A spin-1 Coulomb problem with Weyl spin–orbit coupling, in a Zeeman field

In effective atomic units, H = ½p² + S·p − 0.05S_z − 1/r, with spin-1 matrices S. Enclose E, the lowest level with J_z = L_z + S_z = −1, in the 3D continuum.

Bounds, including intermediate ones, are rounded outwards (lower ones down, upper ones up). Gaps and percentages come from the printed numbers.

Without the attraction, H₀ has the lowest band ½p² − √(p_x² + p_y² + (p_z − 0.05)²). At its minimum the spin lies along the field, and the energy is E₀ = −1²/2 − 0.05 = −0.55.

Absorbing the coupling into a matrix gauge field costs at most (1 + 1)/2, so the diamagnetic inequality gives E ≥ −0.5 − 1 − 0.05 = −1.55. Giving 0.245p² to the attraction puts its lowest level in this sector, n = 1, at −0.5/0.49. Then the band of H₀ − 0.245p² starts at −1²/1.02 − 0.05 ≥ −1.0304. Together, E ≥ −2.0509. From above, the trial function e^(−λr) with nℓ, m, spin = 1s, 0, −1 has ⟨H⟩ = 0.5λ² − λ + 0.05, and λ = 1 gives E ≤ −0.45.

To prove E ≥ ε, show that H − ε has no negative eigenvalue. For a share t of the kinetic energy, write H − ε = [t(p² + λ²)/2 − 1/r] + W. The bracket is diagonal in the Sturmians, which are Coulomb functions with the common exponent λ and ⟨1/r⟩ = 1, here times i^ℓ. Its entries are tλn − 1, with n = radial nodes + ℓ + 1, so only the first few are negative. If W ≥ 0, then W ≥ WP(PWP)⁻¹PW for any projector P (Aronszajn), and with P on a few Sturmians that leaves a finite matrix. For one function φ, with w = ⟨s, Wφ⟩ on each Sturmian s, the determinant changes sign, so that one negative eigenvalue is lifted, if ⟨φ, Wφ⟩ + Σw²/(tλn − 1) < 0. Sturmians left out of a table have w = 0.

Take t = 0.39, λ = 1.8 and ε = −1.51. Then the band of H₀ − 0.195p² starts at −1²/1.22 − 0.05 ≥ −0.86968. That is at least ε + tλ²/2 = −0.8782, so W ≥ 0. For the single Sturmian φ with nℓ, m, spin = 1s, 0, −1,
  Wφ = [1.098/r − 0.11 + S·p − 0.05S_z]φ.
The table has each operator's element between s and φ at λ = 1. By scaling, w is their sum with the weights −0.11/1.8 ≈ −0.061111, 1 and −0.05/1.8 ≈ −0.027778, plus 1.098 for s = φ.
s (nℓ, m, spin) | overlap | S·p | S_z | w | tλn − 1 | w²/(tλn − 1)
1s, 0, −1 | 1 | 0 | −1 | 1.065 | −0.298 | −3.806
2s, 0, −1 | −√2/2 | 0 | √2/2 | 0.02357 | 0.404 | 0.0014
2p, 0, −1 | 0 | −√2/2 | 0 | −0.7071 | 0.404 | 1.238
2p, −1, 0 | 0 | √2/2 | 0 | 0.7071 | 0.404 | 1.238
The last column and ⟨φ, Wφ⟩ = 1.065 add up to −0.26 < 0. That lifts the bracket's only negative entry, so E ≥ −1.51.

A mixture φ = Σ c·s does better, at t = 0.33, λ = 1.8 and ε = −1.355. Then the band of H₀ − 0.165p² starts at −1²/1.34 − 0.05 ≥ −0.79627. That covers ε + tλ²/2 = −0.8204. With ⟨X⟩ for ⟨s, Xφ⟩ at λ = 1.8,
  w = ⟨s, Wφ⟩ = 1.206·n·c − 0.265⟨1⟩ + ⟨S·p⟩ − 0.05⟨S_z⟩.
s (nℓ, m, spin) | c | ⟨1⟩ | ⟨S·p⟩ | ⟨S_z⟩ | w | tλn − 1 | w²/(tλn − 1)
1s, 0, −1 | 4 | 2.222 | −1.414 | −2.222 | 2.932 | −0.406 | −21.17
2s, 0, −1 | 0 | −1.571 | 0 | 1.571 | 0.3378 | 0.188 | 0.6070
2p, 0, −1 | 1 | 1.1111 | −2.8284 | −1.1111 | −0.6553 | 0.188 | 2.284
2p, −1, 0 | −1 | −1.1111 | 2.8284 | 0 | 0.7108 | 0.188 | 2.687
3s, 0, −1 | 0 | 0 | 0.8165 | 0 | 0.8165 | 0.782 | 0.8525
3p, 0, −1 | 0 | −0.5556 | 0 | 0.5556 | 0.1195 | 0.782 | 0.018
3p, −1, 0 | 0 | 0.5556 | 0 | 0 | −0.1472 | 0.782 | 0.028
3d, 0, −1 | 0 | 0 | −0.5774 | 0 | −0.5774 | 0.782 | 0.4263
3d, −1, 0 | 0 | 0 | 1.000 | 0 | 1.000 | 0.782 | 1.279
3d, −2, +1 | 0 | 0 | −1.414 | 0 | −1.414 | 0.782 | 2.557
Here Σ cw = 10.36 and the last column sums to −10.43. Their total is negative, so E ≥ −1.355.

Now P takes all Sturmians with n ≤ N. The upper bound is Rayleigh–Ritz's in the same shells, with its own λ, and both are checked in interval arithmetic.
N | functions | λ | t | lower | upper | gap/binding | seconds, given λ
1 | 1 | 1.7 | 0.41 | −1.49 | −0.45 | 1.5 | 0.009
2 | 4 | 1.6 | 0.375 | −1.335 | −1.08 | 0.36 | 0.01
3 | 10 | 1.6 | 0.35 | −1.272 | −1.243 | 0.041 | 0.009
5 | 31 | 1.6 | 0.34 | −1.25885 | −1.25804 | 0.0011 | 0.01
7 | 64 | 1.6 | 0.34 | −1.2584691 | −1.2584505 | 2.6e-5 | 0.01
10 | 136 | 1.6 | 0.34 | −1.258460549 | −1.258460491 | 8.2e-8 | 0.03
The binding energy obeys 0.708460491 ≤ E₀ − E ≤ 0.708460549, and relative gaps use its lower end. The earlier lower bounds fall short of the best upper one by 41% (diamagnetic inequality), 112% (shared kinetic energy), 36% (one-function projection) and 14% (mixture).

Perturbation theory from −1/2 adds 0.05 at first order, and −1 (ℓ = 1) at second order. Its total, −1.450, is below the best lower bound by 27% of the binding energy.

Keeping only the lowest angular momenta, at N = 7 and the same λ, with t searched afresh:
max ℓ | its weight in ψ at N = 10 (uncertified) | lower | upper
0 | 0.5268 | −1.48 | −0.44
1 | 0.3956 | −1.332 | −1.11
2 | 0.0774 | −1.258558 | −1.25827
3 | 1.4e-4 | −1.2584691 | −1.258450
4 | 1.9e-7 | −1.2584691 | −1.2584505

The best Ritz function's moments (uncertified), with the first trial's in brackets, are ⟨1/r⟩ ≈ 1.18 (1.00), ⟨r⟩ ≈ 1.22 (1.50), ⟨S·p⟩ ≈ −1.41 (0) and ⟨S_z⟩ ≈ −0.660 (−1.00).

Varying the Zeeman field:
Zeeman field | E₀ | binding at least | at most
0 | −0.5 | 0.79246 | 0.79247
0.025 | −0.525 | 0.75021 | 0.75022
0.05 | −0.55 | 0.70846 | 0.70847
0.1 | −0.6 | 0.62662 | 0.62663
0.2 | −0.7 | 0.47180 | 0.47181

The sector's lowest level of H + gS_z is concave in g, and its slope is the mean ⟨S_z⟩. So the chords between lower bounds at ±g and E ≤ −1.258460491 enclose that mean.
g | lower at g | lower at −g | mean ≥ | ≤
0.01 | −1.265102123 | −1.251905102 | −0.6642 | −0.6555
0.002 | −1.259782091 | −1.257142452 | −0.6608 | −0.6590
0.0002 | −1.258592549 | −1.258328584 | −0.66029 | −0.65953